Valence bonds for a Heisenberg magnet on a graph of six sites and six bonds

Site i has spin sᵢ and spin vector Sᵢ (ħ = 1). Enclose the lowest level E₀ of total spin 0, for
  (a) H = 2S₁·S₂ + 2S₂·S₃ + 3S₂·S₄ + 3S₂·S₅ + 4S₄·S₆ + 4S₅·S₆, with all spins 1/2
  (b) H = S₁·S₂ + S₂·S₃ + S₂·S₄ + S₂·S₅ + S₄·S₆ + S₅·S₆, with all spins 1/2
  (c) H = 3S₁·S₂ + 3S₂·S₃ + 2S₂·S₄ + 2S₂·S₅ + 2S₄·S₆ + 2S₅·S₆, with all spins 1/2
  (d) H = 3S₁·S₂ + 3S₂·S₃ + 4S₂·S₄ + S₂·S₅ + 3S₄·S₆ + S₅·S₆, with all spins 1/2

Bounds, including those on percentages, are rounded outwards (lower ones down, upper ones up). Percentages come from the rounded numbers as printed.

(a) Let (i j) be the singlet ↑ᵢ↓ⱼ − ↓ᵢ↑ⱼ. A basis is a = (1 2)(3 4)(5 6), b = (1 6)(2 3)(4 5), c = (1 2)(3 6)(4 5), d = (1 4)(2 3)(5 6), e = (1 6)(2 5)(3 4). The operator Tᵢⱼ = ½ − 2Sᵢ·Sⱼ is 1 minus the swap, and crossed bonds reduce by (1 3)(2 4) = (1 2)(3 4) + (1 4)(2 3). It turns a, b, c, d, e into
  T₁₂: 2a, −c, 2c, −a, −a
  T₂₃: −d, 2b, −b, 2d, −b
  T₂₄: a + d, b + e, −a − b − d − e, a + d, b + e
  T₂₅: −e, −e, a + b + c + d + e, a + b + c + d + e, 2e
  T₄₆: a + c, b + d, a + c, b + d, −a − b − c − d
  T₅₆: 2a, −d, −a, 2d, −a
Here H = 9/2 + K/2 with K = −2T₁₂ − 2T₂₃ − 3T₂₄ − 3T₂₅ − 4T₄₆ − 4T₅₆, and
  Ka = −19a − 4c − d + 3e
  Kb = −11b + 2c
  Kc = 2b − 11c
  Kd = −4a − 7b − 3c − 22d − 3e
  Ke = 10a + 3b + 4c + 4d − 9e

The characteristic polynomial is x⁵ + 72x⁴ + 1982x³ + 25992x² + 162369x + 387504 = (x + 9)(x + 13)(x + 23)(x² + 27x + 144). The factor x² + 27x + 144 first vanishes at −27/2 − 3√17/2 ≈ −19.68. The lowest root is −23. Hence E₀ = −7. The best single pairing, (1 3)(2 4)(5 6), has −21/4, so resonance supplies about 25% of E₀. An eigenvector is 2a + b + c + 2d.

(b) Here H = 3/2 + K/2 with K = −T₁₂ − T₂₃ − T₂₄ − T₂₅ − T₄₆ − T₅₆, and
  Ka = −6a − c + e
  Kb = −4b + c
  Kc = b − 4c
  Kd = −a − 2b − c − 7d − e
  Ke = 3a + b + c + d − 3e

The characteristic polynomial is x⁵ + 24x⁴ + 222x³ + 984x² + 2081x + 1680 = (x + 3)(x + 5)(x + 7)(x² + 9x + 16). The factor x² + 9x + 16 first vanishes at −9/2 − √17/2 ≈ −6.56. The lowest root is −7. Hence E₀ = −2. The best single pairing, (1 3)(2 5)(4 6), has −3/2, so resonance supplies about 25% of E₀. An eigenvector is 2a + b + c + 2d.

(c) Here H = 7/2 + K/2 with K = −3T₁₂ − 3T₂₃ − 2T₂₄ − 2T₂₅ − 2T₄₆ − 2T₅₆, and
  Ka = −14a − 2c + d + 2e
  Kb = −10b + 3c
  Kc = 3b − 10c
  Kd = −a − 4b − 2c − 16d − 2e
  Ke = 7a + 3b + 2c + 2d − 6e

The characteristic polynomial is x⁵ + 56x⁴ + 1206x³ + 12376x² + 59945x + 109200 = (x + 5)(x + 7)(x + 13)(x + 15)(x + 16). The lowest root is −16. Hence E₀ = −9/2 = −4.5. The best single pairing, (1 4)(2 3)(5 6), has −15/4, so resonance supplies about 17% of E₀. An eigenvector is −2a + 2b − c + 3d + e.

(d) Here H = 15/4 + K/2 with K = −3T₁₂ − 3T₂₃ − 4T₂₄ − T₂₅ − 3T₄₆ − T₅₆, and
  Ka = −15a − 3c − d + e
  Kb = −13b + 3c − 2d − 3e
  Kc = a + 6b − 10c + 3d + 3e
  Kd = −2a − 4b − c − 16d − e
  Ke = 7a + 2b + 3c + 3d − 6e

The characteristic polynomial is x⁵ + 60x⁴ + 1378x³ + 15052x² + 77853x + 152520 = (x² + 24x + 123)(x³ + 36x² + 391x + 1240). At x = −18.46 − u, x³ + 36x² + 391x + 1240 is −(u³ + 19.38u² + 84.1948u + 0.726…), which has no zero for u ≥ 0, and at x = −18.45 it has the other sign, about 0.11. The factor x² + 24x + 123 first vanishes at −12 − √21 ≈ −16.58. So the lowest root lies between −18.46 and −18.45. Hence −5.48 ≤ E₀ ≤ −5.475. The best single pairing, (1 5)(2 3)(4 6), has −9/2, so resonance supplies between 17% and 18% of E₀.